Local energies for hard-core bosons on a graph of seven sites and 14 bonds

The bonds ⟨ij⟩ are 1–2, 1–3, 1–4, 2–3, 2–4, 2–5, 2–6, 3–4, 3–6, 3–7, 4–5, 4–6, 5–6, 6–7. N bosons, at most one to a site, have H = Σ [V nᵢnⱼ − t(bᵢ†bⱼ + bⱼ†bᵢ)]. Enclose the lowest eigenvalue E₀ for
  (a) N = 2; t = 1; V = 1
  (b) N = 2; t = 1; V = 3
  (c) N = 2; t = 1; V = 4

Bounds are rounded outwards (lower ones down, upper ones up). Percentages come from the rounded numbers as printed.

(a) No off-diagonal element is positive, so by Perron–Frobenius some ground state is nonnegative and has every symmetry. Up to the site permutations (2 4) and (1 5)(3 6), the amplitudes (with their weights) are ψ₁ on 1100000 (4), ψ₂ on 1010000 (2), ψ₃ on 1000100 (1), ψ₄ on 1000010 (2), ψ₅ on 1000001 (2), ψ₆ on 0110000 (4), ψ₇ on 0101000 (1), ψ₈ on 0100001 (2), ψ₉ on 0010010 (1), ψ₁₀ on 0010001 (2). The weight w counts the configurations that share an amplitude. H is symmetric for the squared norm Σ wψ², and ⟨H⟩ = Σ wψ(Hψ)/Σ wψ². On the amplitudes, H acts as
  (Hψ)₁ = −ψ₂ − ψ₃ − ψ₄ − ψ₆ − ψ₇
  (Hψ)₂ = −2ψ₁ + ψ₂ − ψ₄ − ψ₅ − 2ψ₆
  (Hψ)₃ = −4ψ₁ − 2ψ₄
  (Hψ)₄ = −2ψ₁ − ψ₂ − ψ₃ − ψ₅ − 2ψ₆ − ψ₉
  (Hψ)₅ = −ψ₂ − ψ₄ − 2ψ₈ − ψ₁₀
  (Hψ)₆ = −ψ₁ − ψ₂ − ψ₄ − ψ₆ − ψ₇ − ψ₈ − ψ₉
  (Hψ)₇ = −4ψ₁ − 4ψ₆ + ψ₇
  (Hψ)₈ = −2ψ₅ − 2ψ₆ − ψ₈ − 2ψ₁₀
  (Hψ)₉ = −2ψ₄ − 4ψ₆ + ψ₉ − 2ψ₁₀
  (Hψ)₁₀ = −ψ₅ − 2ψ₈ − ψ₉
The row sums are −5, −5, −6, −8, −5, −7, −7, −7, −7, −4, so E₀ ≥ −8 (Gershgorin).

For any positive ψ, the lowest level is a weighted average of the entry-by-entry ratios Hψ/ψ, as the overlap of ψ with that nonnegative ground state shows. So the least ratio is a lower bound (Barta), while ⟨H⟩ is an upper bound. ψ = (3, 3, 3, 4, 3, 4, 4, 4, 4, 3) gives Hψ = (−18, −18, −20, −27, −18, −26, −24, −24, −26, −15), with ratios of about −6, −6, −6.67, −6.75, −6, −6.5, −6, −6, −6.5, −5. The least gives E₀ ≥ −27/4 = −6.75, and ⟨H⟩ = (−216 − 108 − 60 − 216 − 108 − 416 − 96 − 192 − 104 − 90)/(36 + 18 + 9 + 32 + 18 + 64 + 16 + 32 + 16 + 18) = −1606/259 ≤ −6.2007.

ψ = (13, 13, 15, 19, 12, 18, 17, 15, 18, 10) gives Hψ = (−82, −80, −90, −120, −72, −113, −107, −95, −112, −60), with ratios of about −6.31, −6.15, −6, −6.32, −6, −6.28, −6.29, −6.33, −6.22, −6. The least gives E₀ ≥ −19/3 ≥ −6.3334, and ⟨H⟩ = (−4264 − 2080 − 1350 − 4560 − 1728 − 8136 − 1819 − 2850 − 2016 − 1200)/(676 + 338 + 225 + 722 + 288 + 1296 + 289 + 450 + 324 + 200) ≤ −6.2402.

Hence −6.3334 ≤ E₀ ≤ −6.2402, a gap of 1.5% of the trial energy's depth below the best unsymmetrized configuration (at 0). Numerically (uncertified) E₀ ≈ −6.2421, so the lower bound has 98% of the slack.

(b) Now
  (Hψ)₁ = 2ψ₁ − ψ₂ − ψ₃ − ψ₄ − ψ₆ − ψ₇
  (Hψ)₂ = −2ψ₁ + 3ψ₂ − ψ₄ − ψ₅ − 2ψ₆
  (Hψ)₃ = −4ψ₁ − 2ψ₄
  (Hψ)₄ = −2ψ₁ − ψ₂ − ψ₃ − ψ₅ − 2ψ₆ − ψ₉
  (Hψ)₅ = −ψ₂ − ψ₄ − 2ψ₈ − ψ₁₀
  (Hψ)₆ = −ψ₁ − ψ₂ − ψ₄ + ψ₆ − ψ₇ − ψ₈ − ψ₉
  (Hψ)₇ = −4ψ₁ − 4ψ₆ + 3ψ₇
  (Hψ)₈ = −2ψ₅ − 2ψ₆ − ψ₈ − 2ψ₁₀
  (Hψ)₉ = −2ψ₄ − 4ψ₆ + 3ψ₉ − 2ψ₁₀
  (Hψ)₁₀ = −ψ₅ − 2ψ₈ − ψ₉ + 2ψ₁₀
The row sums are −3, −3, −6, −8, −5, −5, −5, −7, −5, −2, so E₀ ≥ −8.

ψ = (2, 2, 3, 4, 3, 3, 3, 4, 3, 2) gives Hψ = (−11, −11, −16, −21, −16, −15, −11, −20, −15, −10), with ratios of about −5.5, −5.5, −5.33, −5.25, −5.33, −5, −3.67, −5, −5, −5. The least gives E₀ ≥ −11/2 = −5.5, and ⟨H⟩ = (−88 − 44 − 48 − 168 − 96 − 180 − 33 − 160 − 45 − 40)/(16 + 8 + 9 + 32 + 18 + 36 + 9 + 32 + 9 + 8) = −902/177 ≤ −5.0960.

ψ = (8, 8, 13, 16, 12, 11, 10, 15, 12, 8) gives Hψ = (−42, −42, −64, −83, −62, −58, −46, −77, −56, −38), with ratios of about −5.25, −5.25, −4.92, −5.19, −5.17, −5.27, −4.6, −5.13, −4.67, −4.75. The least gives E₀ ≥ −58/11 ≥ −5.2728, and ⟨H⟩ = (−1344 − 672 − 832 − 2656 − 1488 − 2552 − 460 − 2310 − 672 − 608)/(256 + 128 + 169 + 512 + 288 + 484 + 100 + 450 + 144 + 128) ≤ −5.1124.

Hence −5.2728 ≤ E₀ ≤ −5.1124, a gap of 3.1% of the trial energy's depth below the best unsymmetrized configuration (at 0). Numerically E₀ ≈ −5.1172, so the lower bound has 97% of the slack.

(c) Now
  (Hψ)₁ = 3ψ₁ − ψ₂ − ψ₃ − ψ₄ − ψ₆ − ψ₇
  (Hψ)₂ = −2ψ₁ + 4ψ₂ − ψ₄ − ψ₅ − 2ψ₆
  (Hψ)₃ = −4ψ₁ − 2ψ₄
  (Hψ)₄ = −2ψ₁ − ψ₂ − ψ₃ − ψ₅ − 2ψ₆ − ψ₉
  (Hψ)₅ = −ψ₂ − ψ₄ − 2ψ₈ − ψ₁₀
  (Hψ)₆ = −ψ₁ − ψ₂ − ψ₄ + 2ψ₆ − ψ₇ − ψ₈ − ψ₉
  (Hψ)₇ = −4ψ₁ − 4ψ₆ + 4ψ₇
  (Hψ)₈ = −2ψ₅ − 2ψ₆ − ψ₈ − 2ψ₁₀
  (Hψ)₉ = −2ψ₄ − 4ψ₆ + 4ψ₉ − 2ψ₁₀
  (Hψ)₁₀ = −ψ₅ − 2ψ₈ − ψ₉ + 3ψ₁₀
The row sums are −2, −2, −6, −8, −5, −4, −4, −7, −4, −1, so E₀ ≥ −8.

ψ = (3, 3, 5, 6, 5, 4, 4, 6, 4, 3) gives Hψ = (−13, −13, −24, −31, −24, −18, −12, −30, −18, −12), with ratios of about −4.33, −4.33, −4.8, −5.17, −4.8, −4.5, −3, −5, −4.5, −4. The least gives E₀ ≥ −31/6 ≥ −5.1667, and ⟨H⟩ = (−156 − 78 − 120 − 372 − 240 − 288 − 48 − 360 − 72 − 72)/(36 + 18 + 25 + 72 + 50 + 64 + 16 + 72 + 16 + 18) = −14/3 ≤ −4.6666.

ψ = (9, 9, 16, 20, 17, 12, 10, 20, 12, 9) gives Hψ = (−40, −43, −76, −96, −78, −56, −44, −96, −58, −42), with ratios of about −4.44, −4.78, −4.75, −4.8, −4.59, −4.67, −4.4, −4.8, −4.83, −4.67. The least gives E₀ ≥ −29/6 ≥ −4.8334, and ⟨H⟩ = (−1440 − 774 − 1216 − 3840 − 2652 − 2688 − 440 − 3840 − 696 − 756)/(324 + 162 + 256 + 800 + 578 + 576 + 100 + 800 + 144 + 162) = −9171/1951 ≤ −4.7006.

Hence −4.8334 ≤ E₀ ≤ −4.7006, a gap of 2.8% of the trial energy's depth below the best unsymmetrized configuration (at 0). Numerically E₀ ≈ −4.7029, so the lower bound has 98% of the slack.